Lattice gas on the maple-leaf lattice, with V₁, V₁′, V₁″ and W

The infinite maple-leaf lattice consists of the integer points (x, y) with x + 3y not divisible by 7, with metric R² = x² + xy + y². Each site has an occupation n = 0 or 1, and H = Σ V nᵢnⱼ + Σ W nᵢnⱼnₖ, counting each pair once, with couplings labelled by symmetry class. W acts on every image of the equilateral triangle (1,0), (0,1), (1,1) (1 per site).

class | R² | example | pairs per site
1 | 1 | (1,0) to (2,0) | 1
1′ | 1 | (1,0) to (0,1) | 1
1″ | 1 | (0,1) to (1,1) | 1/2

Bound the least energy per site E₀ at each density θ from 0 to 1, for (V₁, V₁′, V₁″, W) = (20, 19, 11, 11), (2, 2, 1, −1), (4, 4, −3, 2), (5, −3, 5, 2) and (5, 2, 5, 1).

With spatial averages θ = ⟨n⟩, P = ⟨nᵢnⱼ⟩ and T = ⟨nᵢnⱼnₖ⟩, the energy per site is E = V₁P₁ + V₁′P₁′ + (1/2)V₁″P₁″ + WT. An inequality that holds in every state of a small cluster can be averaged over all the cluster's symmetry images. That makes it a linear constraint on these moments in any configuration, periodic or not. Below, a, b, c, … are the values on a cluster's sites, in order, and brackets give the classes of their pairs. Coexisting domains of two structures attain the chord between their points (θ, E). Kanamori's method proves a chord to be E₀ by writing E minus the chord as a sum of nonnegative terms.

For (20, 19, 11, 11), E = 20P₁ + 19P₁′ + (11/2)P₁″ + 11T. A search of periodic cells suggests these structures, with moments (θ, P₁, P₁′, P₁″, T):
I: the empty lattice; (0, 0, 0, 0, 0); E = 0
II: particles only where x − y ≡ 0 mod 3 (18-site cell); (1/3, 0, 0, 0, 0); E = 0
III: particles only where 2x − y ≡ 1, 2, 5, 6, 10, 11 mod 14 (12-site cell); (1/2, 1/6, 0, 1/3, 0); E = 31/6
IV: vacancies only where x − y ≡ 0 mod 3 (18-site cell); (2/3, 1/3, 1/3, 1/3, 0); E = 89/6
V: the full lattice; (1, 1, 1, 1, 1); E = 111/2

Chord I–II is exact, as E = 20P₁ + 19P₁′ + (11/2)P₁″ + 11T ≥ 0.
On the equilateral triangle a (1,0), b (0,1), c (1,1) [ac in class 1; ab in 1′; bc in 1″], the integer N = a+b+c has ⟨N⟩ = 3θ and ⟨N²⟩ = 3θ + 2P₁ + 2P₁′ + 2P₁″, so (N−1)(N−2) ≥ 0 gives L₁ = 1 − 3θ + P₁ + P₁′ + P₁″ ≥ 0.
On the equilateral triangle a (1,0), b (2,0), c (1,1) [all pairs in class 1], (a+b+c−1)(a+b+c−2) ≥ 0 gives L₂ = 1 − 3θ + 3P₁ ≥ 0.
Chord II–III is exact, as E − (31θ − 31/3) = (11/2)L₁ + (29/6)L₂ + (27/2)P₁′ + 11T ≥ 0.
On (1,0), (0,1) [in class 1′], L₃ = ⟨(1−a)(1−b)⟩ = 1 − 2θ + P₁′ ≥ 0.
Chord III–IV is exact, as E − (58θ − 143/6) = (11/2)L₁ + (29/6)L₂ + (27/2)L₃ + 11T ≥ 0.
On (0,1), (1,1) [in class 1″], L₄ = ⟨(1−a)(1−b)⟩ = 1 − 2θ + P₁″ ≥ 0.
On (1,0), (2,0) [in class 1], L₅ = ⟨(1−a)(1−b)⟩ = 1 − 2θ + P₁ ≥ 0.
On (1,0), (0,1), (1,1) [ac in 1; ab in 1′; abc in T], L₆ = ⟨a(1−b)(1−c)⟩ = θ − P₁ − P₁′ + T ≥ 0.
Chord IV–V is exact, as E − (122θ − 133/2) = 30L₃ + (11/2)L₄ + 31L₅ + 11L₆ ≥ 0.

So at chemical potential μ the ground state has θ = 1/3 for 0 < μ < 31, θ = 1/2 for 31 < μ < 58 and θ = 2/3 for 58 < μ < 122. A linear program at fixed θ also bounds E₀, starting from the range that the one-site moment leaves each term alone (Fréchet's inequalities). The table gives its bound at the θ of II, III and IV as larger clusters are admitted, and the worst gap there, relative to the 443/54 by which IV beats a random arrangement with the same θ, which has E = 622/27.

θ | 1/3 | 1/2 | 2/3 | gap
each term alone (Fréchet) | 0 | 0 | 89/6 | 63%
plus L on ≤ 3 sites | 0 | 31/6 | 89/6 | 0

For (2, 2, 1, −1), E = 2P₁ + 2P₁′ + (1/2)P₁″ − T. The candidates are:
I: θ = 0, E = 0
II: θ = 1/3, E = 0
III: θ = 1/2, E = 1/2
VI: vacancies only where 2x − y ≡ 2, 5 mod 7 (6-site cell); (2/3, 1/3, 1/3, 2/3, 1/3); E = 4/3
V: θ = 1, E = 7/2

On (1,0), (0,1), (1,1) [ab in class 1′; abc in T], L₇ = ⟨ab(1−c)⟩ = P₁′ − T ≥ 0.
Chord I–II is exact, as E = L₇ + 2P₁ + P₁′ + (1/2)P₁″ ≥ 0.
Chord II–III is exact, as E − (3θ − 1) = (1/2)L₁ + (1/2)L₂ + L₇ + (1/2)P₁′ ≥ 0.
On (1,0), (0,1), (1,1) [ac in 1; ab in 1′; bc in 1″; abc in T], L₈ = ⟨(1−a)(1−b)(1−c)⟩ = 1 − 3θ + P₁ + P₁′ + P₁″ − T ≥ 0.
Chord III–VI is exact, as E − (5θ − 2) = (1/2)L₂ + L₃ + (1/2)L₇ + (1/2)L₈ ≥ 0.
Chord VI–V is exact, as E − ((13/2)θ − 3) = L₃ + (3/2)L₅ + (1/2)L₇ + (1/2)L₈ ≥ 0.
So θ = 1/3 for 0 < μ < 3, θ = 1/2 for 3 < μ < 5 and θ = 2/3 for 5 < μ < 13/2. At θ = 1/2 the linear program's bound, with Fréchet's inequalities always kept, drops from 1/2 to 1/4 without L₂ and 5/12 without L₇. No other single L matters there.

For (4, 4, −3, 2), E = 4P₁ + 4P₁′ − (3/2)P₁″ + 2T. The candidates are:
I: θ = 0, E = 0
VII: particles only where 2x − y ≡ 2, 5 mod 7 (6-site cell); (1/3, 0, 0, 1/3, 0); E = −1/2
III: θ = 1/2, E = 1/6
IV: θ = 2/3, E = 13/6
V: θ = 1, E = 17/2

On (1,0), (0,1), (1,1) [ac in 1; bc in 1″; abc in T], L₉ = ⟨c(1−a)(1−b)⟩ = θ − P₁ − P₁″ + T ≥ 0.
Chord I–VII is exact, as E + (3/2)θ = (3/2)L₉ + (11/2)P₁ + 4P₁′ + (1/2)T ≥ 0.
Chord VII–III is exact, as E − (4θ − 11/6) = (11/6)L₂ + (3/2)L₉ + 4P₁′ + (1/2)T ≥ 0.
Chord III–IV is exact, as E − (12θ − 35/6) = (11/6)L₂ + 4L₃ + (3/2)L₉ + (1/2)T ≥ 0.
Chord IV–V is exact, as E − (19θ − 21/2) = (9/2)L₃ + 6L₅ + (1/2)L₆ + (3/2)L₉ ≥ 0.
So θ = 1/3 for −3/2 < μ < 4, θ = 1/2 for 4 < μ < 12 and θ = 2/3 for 12 < μ < 19. At θ = 1/2 the linear program's bound drops from 1/6 to −3/4 without L₂ and −1/12 without L₉. No other single L matters there.

For (5, −3, 5, 2), E = 5P₁ − 3P₁′ + (5/2)P₁″ + 2T. The candidates are:
I: θ = 0, E = 0
VIII: particles only where x − 4y ≡ 1, 4, 5, 16, 17, 20 mod 21 (18-site cell); (1/3, 0, 1/3, 0, 0); E = −1
IX: particles only where 2x − y ≡ 1, 2, 3 mod 7 (6-site cell); (1/2, 1/6, 1/3, 0, 0); E = −1/6
X: vacancies only where x − 4y ≡ 1, 4, 5, 16, 17, 20 mod 21 (18-site cell); (2/3, 1/3, 2/3, 1/3, 1/3); E = 7/6
V: θ = 1, E = 13/2

On the sites of L₁, (b+c−a)(b+c−a−1) ≥ 0 gives L₁₀ = θ − P₁ − P₁′ + P₁″ ≥ 0.
Chord I–VIII is exact, as E + 3θ = 2L₆ + L₁₀ + 8P₁ + (3/2)P₁″ ≥ 0.
Chord VIII–IX is exact, as E − (5θ − 8/3) = (8/3)L₂ + 2L₆ + L₁₀ + (3/2)P₁″ ≥ 0.
Chord IX–X is exact, as E − (8θ − 25/6) = (8/3)L₂ + (3/2)L₄ + 2L₆ + L₁₀ ≥ 0.
Chord X–V is exact, as E − (16θ − 19/2) = (3/2)L₄ + 8L₅ + 2L₆ + L₁₀ ≥ 0.
So θ = 1/3 for −3 < μ < 5, θ = 1/2 for 5 < μ < 8 and θ = 2/3 for 8 < μ < 16.

For (5, 2, 5, 1), E = 5P₁ + 2P₁′ + (5/2)P₁″ + T. The candidates are:
I: θ = 0, E = 0
II: θ = 1/3, E = 0
IX: θ = 1/2, E = 3/2
IV: θ = 2/3, E = 19/6
V: θ = 1, E = 21/2

Chord I–II is exact, as E = 5P₁ + 2P₁′ + (5/2)P₁″ + T ≥ 0.
Chord II–IX is exact, as E − (9θ − 3) = 2L₁ + L₂ + (1/2)P₁″ + T ≥ 0.
Chord IX–IV is exact, as E − (10θ − 7/2) = 2L₁ + L₂ + (1/2)L₄ + T ≥ 0.
Chord IV–V is exact, as E − (22θ − 23/2) = 3L₃ + (5/2)L₄ + 6L₅ + L₆ ≥ 0.
So θ = 1/3 for 0 < μ < 9, θ = 1/2 for 9 < μ < 10 and θ = 2/3 for 10 < μ < 22.

The searches whose results were kept took 0.4 s.